One hole at infinite repulsion on a graph of seven sites and eight bonds

Six electrons, at most one to a site, move with the hopping T for each spin, whose one-particle matrix is also called T. For this Hamiltonian H, enclose the lowest eigenvalue E₀, and compare it with the fully polarized states, for
  (a) T = (c₁†c₂ + c₁†c₃ + 3c₂†c₄ + c₃†c₄ + 2c₃†c₅ + 3c₄†c₆ + 3c₅†c₆ + c₆†c₇ + h.c.)
  (b) T = (2c₁†c₂ + c₁†c₃ + c₂†c₄ + c₃†c₄ + c₃†c₅ + 2c₄†c₆ + 2c₅†c₆ + c₆†c₇ + h.c.)
  (c) T = (2c₁†c₂ + c₁†c₃ + 3c₂†c₄ + c₃†c₄ + c₃†c₅ + 3c₄†c₆ + c₅†c₆ + c₆†c₇ + h.c.)
  (d) T = (c₁†c₂ + 2c₁†c₃ + 2c₂†c₄ + 2c₃†c₄ + c₃†c₅ + 2c₄†c₆ + c₅†c₆ + c₆†c₇ + h.c.)

Bounds are rounded outwards (lower ones down, upper ones up). Percentages come from the rounded numbers as printed.

(a) Split a state by the hole's site. Each hop maps one part unitarily onto another, so by Cauchy–Schwarz the energy is at least that of one particle whose amplitudes are the parts' norms, with every hopping negative (Nagaoka). For a positive vector, the least ratio of image to vector bounds that matrix from below. The negative hoppings map (5, 15, 12, 24, 18, 24, 5) to (−27, −77, −65, −129, −96, −131, −24), so E₀ ≥ −131/24 ≥ −5.4584.

Among polarized electrons the hole moves with −T. Here −T already has only negative hoppings, so a polarized state is a ground state. The amplitudes (2, 5, 4, 8, 6, 8, 1) go to (−9, −26, −22, −43, −32, −43, −8), and ⟨H⟩ = −1124/210 = −562/105 ≤ −5.3523.

Hence −5.4584 ≤ E₀ ≤ −5.3523, a gap of 2.0% of the trial energy's depth below the spectrum's mean (at 0). Numerically (uncertified) E₀ ≈ −5.3628, so the lower bound has 90% of the slack.

(b) The negative hoppings map (12, 13, 15, 22, 19, 25, 7) to (−41, −46, −53, −78, −65, −89, −25), so E₀ ≥ −25/7 ≥ −3.5715.

Here −T already has only negative hoppings, so a polarized state is a ground state. The amplitudes (4, 4, 5, 7, 6, 8, 2) go to (−13, −15, −17, −25, −21, −28, −8), and ⟨H⟩ = −738/210 = −123/35 ≤ −3.5142.

Hence −3.5715 ≤ E₀ ≤ −3.5142, a gap of 1.6% of the trial energy's depth below the spectrum's mean (at 0). Numerically E₀ ≈ −3.5186, so the lower bound has 92% of the slack.

(c) The negative hoppings map (7, 14, 6, 18, 4, 13, 3) to (−34, −68, −29, −87, −19, −61, −13), so E₀ ≥ −34/7 ≥ −4.8572.

Here −T already has only negative hoppings, so a polarized state is a ground state. The amplitudes (4, 7, 3, 9, 2, 6, 1) go to (−17, −35, −15, −42, −9, −30, −6), and ⟨H⟩ = −940/196 = −235/49 ≤ −4.7959.

Hence −4.8572 ≤ E₀ ≤ −4.7959, a gap of 1.3% of the trial energy's depth below the spectrum's mean (at 0). Numerically E₀ ≈ −4.8053, so the lower bound has 85% of the slack.

(d) The negative hoppings map (12, 13, 18, 21, 8, 13, 4) to (−49, −54, −74, −88, −31, −54, −13), so E₀ ≥ −88/21 ≥ −4.1905.

Here −T already has only negative hoppings, so a polarized state is a ground state. The amplitudes (5, 5, 7, 8, 3, 5, 1) go to (−19, −21, −29, −34, −12, −20, −5), and ⟨H⟩ = −816/198 = −136/33 ≤ −4.1212.

Hence −4.1905 ≤ E₀ ≤ −4.1212, a gap of 1.7% of the trial energy's depth below the spectrum's mean (at 0). Numerically E₀ ≈ −4.1271, so the lower bound has 91% of the slack.